Moment hierarchy for a compass-type model on the J₁–J₂–J₃ honeycomb lattice, K = (1, 1, 0.4)

Spins 1/2 with Pauli matrices σ = (X, Y, Z) sit on the infinite J₁–J₂–J₃ honeycomb lattice. Its 2D cell has two sites (A1, A2), and A2(−1,0) is A2 shifted by (−1,0) cells. Each cell's twelve bonds form three symmetry classes:
class 1, K₁ = 1: x-bonds A1–A2, A1–A2(−1,0), A1–A2(0,−1) (first neighbours, making a connected net)
class 2, K₂ = 1: y-bonds A1–A1(1,0), A1–A1(0,1), A1–A1(1,−1); z-bonds A2–A2(1,0), A2–A2(0,1), A2–A2(1,−1) (second neighbours, making separate nets)
class 3, K₃ = 0.4: x-bonds A1–A2(1,−1), A1–A2(−1,1), A1–A2(−1,−1) (third neighbours, making separate nets)
H = Σ K σᵞᵢσᵞⱼ counts each bond once. Here γ is the bond's own axis. Bound the ground-state energy per site, e.

Bounds and proved ranges are rounded outwards (lower ends down, upper ends up). Gaps and percentages come from the printed numbers.

Let k₁, k₂, k₃ be the means of ⟨σᵞσᵞ⟩ over each class. Then e = 1.5 k₁ + 3k₂ + 0.6 k₃. A symmetry that permutes the bonds' axes permutes X, Y and Z with them, by a rotation that includes time reversal if the permutation is odd. Squares give a first bound. Products are symmetrized, so that anticommuting strings cancel, and a string outside H is bounded by ±1.
Call A1 site 0 and A2, A2(−1,0), A2(0,−1), A1(1,0), A1(−1,0), A1(0,1), A1(0,−1), A1(1,−1), A1(−1,1), A2(1,−1), A2(−1,1), A2(−1,−1) sites 1 to 12, with T₁ = X₀X₁+X₀X₂+X₀X₃, T₂ = Y₀Y₄+Y₀Y₅+Y₀Y₆+Y₀Y₇+Y₀Y₈+Y₀Y₉ and T₃ = X₀X₁₀+X₀X₁₁+X₀X₁₂. For V = 5.6 + T₁ + 0.9 T₂ + 0.4 T₃,
  0 ≤ V² = 31.36 + 11.2 T₁ + 10.08 T₂ + 4.48 T₃ + T₁² + 1.8 T₁T₂ + 0.8 T₁T₃ + 0.81 T₂² + 0.72 T₂T₃ + 0.16 T₃².
On average T₁ = 3k₁, T₂ = 6k₂, T₃ = 3k₃, T₁² ≤ 9, T₁T₂ = 0, T₁T₃ ≤ 9, T₂² ≤ 24 + 12k₂, T₂T₃ = 0 and T₃² ≤ 9, so 33.6 k₁ + 70.2 k₂ + 13.44 k₃ ≥ −68.44.
Multiplying by 0.04274 gives e ≥ −2.92513 + R, with the remainder R = 0.06394 k₁ − 0.00035 k₂ + 0.02558 k₃ (rounded away from zero). Since k₁ ≥ −1, k₂ ≤ 1 and k₃ ≥ −1, R ≥ −0.08987. So e ≥ −3.0150.

Any state bounds e from above. These repeat a unit along the given cell vectors, perhaps with commuting or disjoint gates on top, so that interval arithmetic can evaluate them on the infinite lattice.
optimized unit | repeated by | e ≤
two unentangled spins | (1,0) (0,1) | −2.1 + 10⁻⁶
two spins with 12 commuting gates exp(−iθSᶻSᶻ), one a bond, in local axes | (1,0) (0,1) | −2.2425
one 16-site cluster | (3,−2) (1,2) | −2.1906
one 16-site cluster joined by three 4-site gates | (3,−2) (1,2) | −2.2253

The matrix ⟨P†Q⟩ over any list of operators is positive semidefinite in every state. A ground state averaged over symmetries keeps its energy, so entries can be equated under translations and 12 point operations, and many vanish or coincide by spin symmetries and time reversal. Optimizing over the remaining entries, or moments, is a semidefinite program, whose dual certificate is verified in interval arithmetic. The list is centred on A1, with 1 included, and reach is the sum of an operator's sites' distances from the centre, in bonds. For example, with A1, A2, A1(1,0), A2(1,−1) as sites 0 to 3, the matrix's real part includes
P \ Q | X₀ | X₁ | X₃ | iZ₀Y₂
X₀ | 1 | k₁ | k₃ | k₂
X₁ | k₁ | 1 | ⟨X₁X₃⟩ | 0
X₃ | k₃ | ⟨X₁X₃⟩ | 1 | 0
iZ₀Y₂ | k₂ | 0 | 0 | 1

rung | operators added (how many) | moments | e ≥ | relative gap to −2.2425 | uncertified k₁, k₂, k₃ | seconds
1 | X, Y, Z to reach 1 (39); H's own bond strings to reach 1 (12) | 13 | −2.7157 | 21% | −0.83, −0.32, −0.83 | <0.1
2 | X, Y, Z to reach 5 (543); H's own bond strings to reach 4 (165) | 459 | −2.5926 | 16% | −0.87, −0.26, −0.87 | 0.8
3 | other Pauli strings on bonds to reach 2 (360) | 1049 | −2.2749 | 1.4% | −0.92, −0.11, −0.91 | 2
4 | X, Y, Z to reach 6 (759); H's own bond strings to reach 6 (357); other Pauli strings on bonds to reach 4 (1320) | 3848 | −2.2742 | 1.4% | −0.92, −0.11, −0.91 | 40
Here and below, a list inherits the bound of any list that it contains, where that is higher than its own solve gave.

Starting from rung 3's −2.2749, each group of operators is either dropped or extended by one shell, and the extensions' gains were used to choose rung 4:
operators | e ≥ if dropped | next reach (how many) | moments | e ≥ if extended
X, Y, Z | −2.3421 | 6 (759) | 1112 | −2.2745
H's own bond strings | −2.2749 | 5 (279) | 1432 | −2.2749
other Pauli strings on bonds | −2.5926 | 3 (888) | 2198 | −2.2745
Dropping other Pauli strings on bonds costs most, 0.3177 or 981% of that rung's gap.

Rung 4 raises the −3.0150 worked out above to −2.2742, with a separate certificate that isn't printed. So −2.2742 ≤ e ≤ −2.2425, which is 0.1425 to 0.1742 below the unentangled state's −2.1. Diagonalizing 16 sites with periods (3,−2) (1,2) gives an uncertified −2.2301, which the upper bound rules out for the infinite lattice. Minimizing and maximizing a mean under rung 3 and e ≤ −2.2425 bounds it too.
symmetry-averaged mean | rung 4, uncertified | best trial state | proved range
k₁ | −0.924 | −0.946 | −0.976 to −0.832
k₂ | −0.113 | −0.085 | −0.168 to −0.065
k₃ | −0.915 | −0.946 | −0.975 to −0.809

At other values of K₂, rung 3 and a state with commuting gates, its repeating unit and angles chosen afresh for each row, give these bounds, beside the rung's uncertified means:
K₂ | e ≥ | e ≤ | relative gap | k₁ | k₂ | k₃
0.25 | −2.1115 | −2.1105 | 0.047% | −0.99 | −0.03 | −0.99
0.5 | −2.1453 | −2.1397 | 0.26% | −0.98 | −0.06 | −0.98
0.75 | −2.2002 | −2.1845 | 0.72% | −0.96 | −0.09 | −0.95
1.25 | −2.3720 | −2.3115 | 2.6% | −0.87 | −0.15 | −0.86
1.5 | −2.5029 | −2.3899 | 4.7% | −0.74 | −0.22 | −0.71
2 | −2.8837 | −2.5935 | 11% | −0.58 | −0.28 | −0.53